Four particles on a line with contact forces, of masses 3, 1, 1 and ∞

In the 1D continuum (ħ = 1), four particles with masses 3, 1, 1 and ∞ have
H = p₁²/6 + p₂²/2 + p₃²/2 − 6δ(x₁₂) − 4δ(x₁₃) − δ(x₁₄) − 2δ(x₂₃) − 3δ(x₂₄) − 2δ(x₃₄).
E is the bottom of the spectrum, with particle 4 fixed, with no exchange symmetry imposed. Here xᵢⱼ = xᵢ − xⱼ.

Final and intermediate bounds are rounded outwards (lower ones down, upper ones up). Percentage gaps come from the printed bounds.

1. Pairs. If the momentum k is conjugate to a separation x, the lowest level of ak² − gδ(x) is −g²/(4a). A sum of such terms is at least the sum of their minima, and repulsions can be dropped. If each particle splits its kinetic energy equally among its pairs, they get a = 2/9, 2/9, 1/18, 1/3, 1/6, 1/6, and E ≥ −(36/(2/9) + 16/(2/9) + 1/(1/18) + 4/(1/3) + 9/(1/6) + 4/(1/6))/4 = −85.5.

2. Local energy. The kinks of ψ = exp(−(1/2)(9|x₁₂| + 6|x₁₃| + 6|x₁₄| + 2|x₂₃| + 6|x₂₄| + 4|x₃₄|)) cancel every δ. With the particles in a given order, ψ decays along each gap at a rate that sums the coefficients across it. Let Q = Σ (change of rate at a particle)²/(its mass). With rates in units of 1/2, Hψ/ψ = −(1/8)Q. Up to symmetry the orders are
1234: rates 21, 20, 16; Q = 21²/3 + 1² + 4² = 164
1243: rates 21, 20, 12; Q = 21²/3 + 1² + 12² = 292
1324: rates 21, 21, 16; Q = 21²/3 + 5² = 172
1342: rates 21, 21, 17; Q = 21²/3 + 17² = 436
1423: rates 21, 25, 12; Q = 21²/3 + 13² + 12² = 460
1432: rates 21, 25, 17; Q = 21²/3 + 8² + 17² = 500
2134: rates 17, 20, 16; Q = 17² + 3²/3 + 4² = 308
2143: rates 17, 20, 12; Q = 17² + 3²/3 + 12² = 436
2314: rates 17, 25, 16; Q = 17² + 8² + 9²/3 = 380
2413: rates 17, 21, 12; Q = 17² + 9²/3 + 12² = 460
3124: rates 12, 21, 16; Q = 12² + 9²/3 + 5² = 196
3214: rates 12, 25, 16; Q = 12² + 13² + 9²/3 = 340
By Barta's inequality the worst order, 1432, gives E ≥ −(1/8)·500 = −62.5.

3. The same ψ as a trial state. An order's weight is its relative multiplicity (1 unless marked) over the product of its rates:
Σ weights = 1/6720 + 1/5040 + 1/7056 + 1/7497 + 1/6300 + 1/8925 + 1/5440 + 1/4080 + 1/6800 + 1/4284 + 1/4032 + 1/4800 ≤ 0.0021589,
Σ weights·Q = 164/6720 + 292/5040 + 172/7056 + 436/7497 + 460/6300 + 500/8925 + 308/5440 + 436/4080 + 380/6800 + 460/4284 + 196/4032 + 340/4800 = 1233/1666 ≥ 0.74009,
so E ≤ −(1/8)·0.74009/0.0021589 ≤ −42.85.

Result: −62.5 ≤ E ≤ −42.85. Relative to the trial state's total binding, 42.85, the gaps are 99.5% (equal shares) and 45.9% (local energy). Orders equivalent to 1432 hold 5.2% of ψ², and those equivalent to 3124, with the largest weight, hold 11.5%.

The same argument bounds each pair of fragments. Their largest Q add up to one of these values, each shown for one split:
234 and 1: 8² + 6² = 100
134 and 2: 12²/3 + 10² = 148
124 and 3: 15²/3 + 15² = 300
123 and 4: 15²/3 + 4² + 11² = 212
34 and 12: 4² + 9²/3 + 9² = 124
24 and 13: 6² + 6²/3 + 6² = 84
23 and 14: 2² + 2² + 6²/3 = 20
So the break-up threshold is at least −(1/8)·300 = −37.5, and the cluster is bound by at least 5.35.

Second case. Four particles with masses 1, 3, 1 and ∞ have
H = p₁²/2 + p₂²/6 + p₃²/2 + δ(x₁₂) + δ(x₁₃) − 3δ(x₁₄) − 3δ(x₂₄) − δ(x₃₄).

1. Pairs. If each particle splits its kinetic energy equally among its attractive pairs, they get a = 1/2, 1/6, 1/2, and E ≥ −(9/(1/2) + 9/(1/6) + 1/(1/2))/4 = −18.5.

2. Local energy. The kinks of ψ = exp(−(1/4)(−3|x₁₂| − 2|x₁₃| + 12|x₁₄| + 36|x₂₄| + 4|x₃₄|)) cancel every δ. With rates in units of 1/4, Hψ/ψ = −(1/32)Q. Up to symmetry the orders are
1234: rates 7, 46, 52; Q = 7² + 39²/3 + 6² = 592
1243: rates 7, 46, 2; Q = 7² + 39²/3 + 2² = 560
1324: rates 7, 13, 52; Q = 7² + 6² + 39²/3 = 592
1342: rates 7, 13, 33; Q = 7² + 6² + 33²/3 = 448
1423: rates 7, 35, 2; Q = 7² + 33²/3 + 2² = 416
1432: rates 7, 35, 33; Q = 7² + 2² + 33²/3 = 416
2134: rates 33, 46, 52; Q = 33²/3 + 13² + 6² = 568
2143: rates 33, 46, 2; Q = 33²/3 + 13² + 2² = 536
2314: rates 33, 35, 52; Q = 33²/3 + 2² + 17² = 656
2413: rates 33, 13, 2; Q = 33²/3 + 11² + 2² = 488
3124: rates 2, 13, 52; Q = 2² + 11² + 39²/3 = 632
3214: rates 2, 35, 52; Q = 2² + 33²/3 + 17² = 656
By Barta's inequality a worst order, 2314, gives E ≥ −(1/32)·656 = −20.5.

3. The same ψ as a trial state.
Σ weights = 1/16744 + 1/644 + 1/4732 + 1/3003 + 1/490 + 1/8085 + 1/78936 + 1/3036 + 1/60060 + 1/858 + 1/1352 + 1/3640 ≤ 0.0068600,
Σ weights·Q = 592/16744 + 560/644 + 592/4732 + 448/3003 + 416/490 + 416/8085 + 568/78936 + 536/3036 + 656/60060 + 488/858 + 632/1352 + 656/3640 ≥ 3.4907,
so E ≤ −(1/32)·3.4907/0.0068600 ≤ −15.90.

Result: −18.5 ≤ E ≤ −15.90. Relative to the trial state's total binding, 15.90, the gaps are 16.4% (equal shares) and 28.9% (local energy). Orders equivalent to 2314 hold 0.24% of ψ², and those equivalent to 1423, with the largest weight, hold 29.7%.

The same argument bounds each pair of fragments. Their largest Q (0 for one without attraction) add up to one of these values, each shown for one split:
234 and 1: 36²/3 + 4² = 448
134 and 2: 2² + 14² = 200
124 and 3: 9² + 39²/3 = 588
123 and 4: 0
34 and 12: 4² = 16
24 and 13: 36²/3 = 432
23 and 14: 12² = 144
So the break-up threshold is at least −(1/32)·588 ≥ −18.38, which is too low for −15.90 to prove binding.

Third case. Four particles with masses 1, 3, 1 and ∞ have
H = p₁²/2 + p₂²/6 + p₃²/2 − 2δ(x₁₂) − 2δ(x₁₃) − δ(x₁₄) − 3δ(x₂₃) − 6δ(x₂₄) − 4δ(x₃₄).

1. Pairs. If each particle splits its kinetic energy equally among its pairs, they get a = 2/9, 1/3, 1/6, 2/9, 1/18, 1/6, and E ≥ −(4/(2/9) + 4/(1/3) + 1/(1/6) + 9/(2/9) + 36/(1/18) + 16/(1/6))/4 = −1641/8 ≥ −205.2.

2. Local energy. The kinks of ψ = exp(−(1/4)(6|x₁₂| + 4|x₁₃| + 4|x₁₄| + 9|x₂₃| + 72|x₂₄| + 16|x₃₄|)) cancel every δ. With rates in units of 1/4, Hψ/ψ = −(1/32)Q. Up to symmetry the orders are
1234: rates 14, 89, 92; Q = 14² + 75²/3 + 3² = 2080
1243: rates 14, 89, 29; Q = 14² + 75²/3 + 29² = 2912
1324: rates 14, 35, 92; Q = 14² + 21² + 57²/3 = 1720
1342: rates 14, 35, 87; Q = 14² + 21² + 87²/3 = 3160
1423: rates 14, 98, 29; Q = 14² + 69²/3 + 29² = 2624
1432: rates 14, 98, 87; Q = 14² + 11² + 87²/3 = 2840
2134: rates 87, 89, 92; Q = 87²/3 + 2² + 3² = 2536
2143: rates 87, 89, 29; Q = 87²/3 + 2² + 29² = 3368
2314: rates 87, 98, 92; Q = 87²/3 + 11² + 6² = 2680
2413: rates 87, 35, 29; Q = 87²/3 + 6² + 29² = 3400
3124: rates 29, 35, 92; Q = 29² + 6² + 57²/3 = 1960
3214: rates 29, 98, 92; Q = 29² + 69²/3 + 6² = 2464
By Barta's inequality the worst order, 2413, gives E ≥ −(1/32)·3400 = −425/4 ≥ −106.3.

3. The same ψ as a trial state.
Σ weights = 1/114632 + 1/36134 + 1/45080 + 1/42630 + 1/39788 + 1/119364 + 1/712356 + 1/224547 + 1/784392 + 1/88305 + 1/93380 + 1/261464 ≤ 0.00014854,
Σ weights·Q = 2080/114632 + 2912/36134 + 1720/45080 + 3160/42630 + 2624/39788 + 2840/119364 + 2536/712356 + 3368/224547 + 2680/784392 + 3400/88305 + 1960/93380 + 2464/261464 ≥ 0.39164,
so E ≤ −(1/32)·0.39164/0.00014854 ≤ −82.3.

Result: −106.3 ≤ E ≤ −82.3. Relative to the trial state's total binding, 82.3, the gaps are 149% (equal shares) and 29.2% (local energy). Orders equivalent to 2413 hold 7.6% of ψ², and those equivalent to 1243, with the largest weight, hold 18.6%.

The same argument bounds each pair of fragments. Their largest Q add up to one of these values, each shown for one split:
234 and 1: 81²/3 + 25² = 2812
134 and 2: 8² + 20² = 464
124 and 3: 10² + 78²/3 = 2128
123 and 4: 10² + 3²/3 + 13² = 272
34 and 12: 16² + 6² + 6²/3 = 304
24 and 13: 72²/3 + 4² + 4² = 1760
23 and 14: 9²/3 + 9² + 4² = 124
So the break-up threshold is at least −(1/32)·2812 ≥ −87.9, which is too low for −82.3 to prove binding.